Sums of squares for the gap of a qutrit chain with a matrix-product ground state

On an infinite chain with the states |0⟩, |1⟩, |2⟩, Ω has amplitudes ⋯A(s₁)A(s₂)⋯, where
A(0) = [[1,0], [0,−3]]
A(1) = [[2,0], [0,2]]
A(2) = [[0,3], [1,0]]
In H = Σhᵢ, each h = 2P₁ + 3P₂ acts on 2 adjacent sites. The P's project on the spans of these orthogonal vectors (squared norms in brackets):
P₁: φ₁ = |01⟩ − |10⟩ (2); φ₂ = 2|00⟩ + |01⟩ + |10⟩ − 2|22⟩ (10); φ₃ = 8|00⟩ + 4|01⟩ + 4|10⟩ − 15|11⟩ + 12|22⟩ (465)
P₂: φ₄ = |12⟩ − |21⟩ (2); φ₅ = 2|02⟩ + |12⟩ + 2|20⟩ + |21⟩ (10)
Bound the bulk gap Δ.

All bounds are rounded outwards (lower ones down, upper ones up). The percentage width comes from the printed bounds, as does the percentage after “at least”, which is rounded down.

The entries of A(s₁)A(s₂) give the 2-site states that occur in Ω:
(1,1): |00⟩ + 2|01⟩ + 2|10⟩ + 4|11⟩ + 3|22⟩
(1,2): 3|02⟩ + 6|12⟩ − 9|20⟩ + 6|21⟩
(2,1): −3|02⟩ + 2|12⟩ + |20⟩ + 2|21⟩
(2,2): 9|00⟩ − 6|01⟩ − 6|10⟩ + 4|11⟩ + 3|22⟩
They span 4 of 9 dimensions. Products of length 2 span all 2×2 matrices and 3 sites have exactly 4 zero-energy states. So on any longer stretch those differ only by their end indices, and Ω is the infinite chain's only one.

The transfer map E(X) = ΣA(s)XA(s)ᵀ is [[5,9], [1,13]] on X₁₁,X₂₂ and [[1,3], [3,1]] on X₁₂,X₂₁. From (x + 2)(x − 4)²(x − 14) = 0 its top eigenvalue is λ = 14, with left eigenvector L = diag(1, 9) and right R = diag(1, 1). The next in modulus is 4, so the correlation length is 0.798.

Upper bound. Superpose, with phases zˣ = e^(ikx), the states in which site x has B in place of A, where B(0) = 0, B(1) = 3e₁₂ + e₂₁, B(2) = 2e₂₂ in matrix units eᵢⱼ. A term of H feels only the copies with B under it, and each φ contributes:
φ | N = ⟨φ|BA + zAB⟩ | weight × tr(N†LNR)/‖φ‖²
φ₁ | (9+3z)e₁₂ + (−1−3z)e₂₁ | 180 + 108 cos k
φ₂ | (−9−9z)e₁₂ + (−3−3z)e₂₁ | 324/5 + (324/5) cos k
φ₃ | (−126−6z)e₁₂ + (−2−42z)e₂₁ | 21216/155 + (2016/155) cos k
φ₄ | (3−3z)e₁₁ + (−1+z)e₂₂ | 54 − 54 cos k
φ₅ | (3+3z)e₁₁ + (−5−5z)e₂₂ | 702/5 + (702/5) cos k
The sum 89292/155 + (42192/155) cos k, over λ²tr(LR) = 1960, is the energy per site: 0.4328 at k = 0. Copies 0,1,2,3 sites apart overlap by 27/70, 36/245, 297/6860, 117/9604, and the Fourier sum of all overlaps is the squared norm per site, 2241/2800. So Δ ≤ 0.541. The single mode Σₓe^(ikx)(Oₓ − ⟨O⟩)Ω with O = |0⟩⟨2| and k = π gives 1.33. Optimizing B on 1, 2, 3, 4, 5 sites (8, 24, 72, 216, 648 parameters, 2 s) gives Δ ≤ 0.536, 0.5192, 0.5182, 0.5181, 0.5181 at k = 0.

A short certificate, checked exactly, is M = 0.27{h₁,h₂} + 0.47{h₂,h₃} + 0.26{h₃,h₄} + 0.5{h₁,h₃} + 0.5{h₂,h₄} + {h₁,h₄} + ΣᵢΣ_P aᵢ(P) g(P) Pᵢ ≥ 0, where h = Σg(P) P:
P | g | a₁, a₂, a₃, a₄ | g − Σa
P₁ | 2 | 0.2, 0.7, 0.7, 0.21 | 0.19
P₂ | 3 | 0.45, 1, 1, 0.36 | 0.19
The anticommutators have total weight 1 at each distance up to 3, as in H², and farther terms commute and have products ≥ 0. So the translates of M add up to at most H² − 0.19H, and Δ ≥ 0.19.

Lower bounds. Let εₘ be the least nonzero level of m consecutive terms with open ends. Terms more than 1 apart commute, so their products are ≥ 0, and ‖h‖ ≤ 3. Squaring the block and adding its translates, as Knabe did, then gives Δ ≥ (mεₘ − 3)/(m − 1), which no length below makes positive. Gosset and Mozgunov's weights j(m + 1 − j) on the terms give (35/32)(ε₅ − 3/7) at m = 5. More flexibly, a semidefinite program makes Σᵢⱼhᵢhⱼ/(m − |i − j|) − γΣhᵢ/m + Y⊗1 − 1⊗Y ≥ 0 on the block, where Y acts on the excited states of m − 1 terms, within each class of strings that they connect. Over all translates Y cancels and only distant products are missing, so H² ≥ γH and Δ ≥ γ.
m | largest matrix | εₘ ≥ | Gosset–Mozgunov | unknowns in Y | γ | seconds
2 | 14 | 0.6355 | none | 9 | fails (≈ −0.26) | <0.01
3 | 41 | 0.6097 | none | 144 | 0.470 | 0.04
4 | 122 | 0.5814 | none | 1521 | 0.5149 | 1
5 | 365 | 0.5649 | 0.149 | – | not run | 0.1

What mattered at m = 4. Each version of that inequality is limited by a worst block state (uncertified), whose products at distance 0, 1, … add up to about the best γ, in units of its energy. With Y = 0 it has 16, 34, 34, 16% of its energy on successive terms, whereas Y forces equal shares.
version | % of its energy in the leading parts of h | products by distance | γ
Y = 0 | P₁: 68, P₂: 32 | 2.3211, −2.3430, 0.0459, 0.0006 | 0.0246
no products beyond distance 1 | P₁: 75, P₂: 25 | 2.251, −1.966 | 0.284
full | P₁: 69, P₂: 31 | 2.305, −1.855, 0.063, 0.002 | 0.5149
The best trial state puts 69, 31% of its energy in P₁, P₂.

So 0.5149 ≤ Δ ≤ 0.5181, a width of 0.62% of the upper bound. The level ε₅ exceeds Δ by at least 9.0%. A ring of 9 sites has gap 0.518 (uncertified).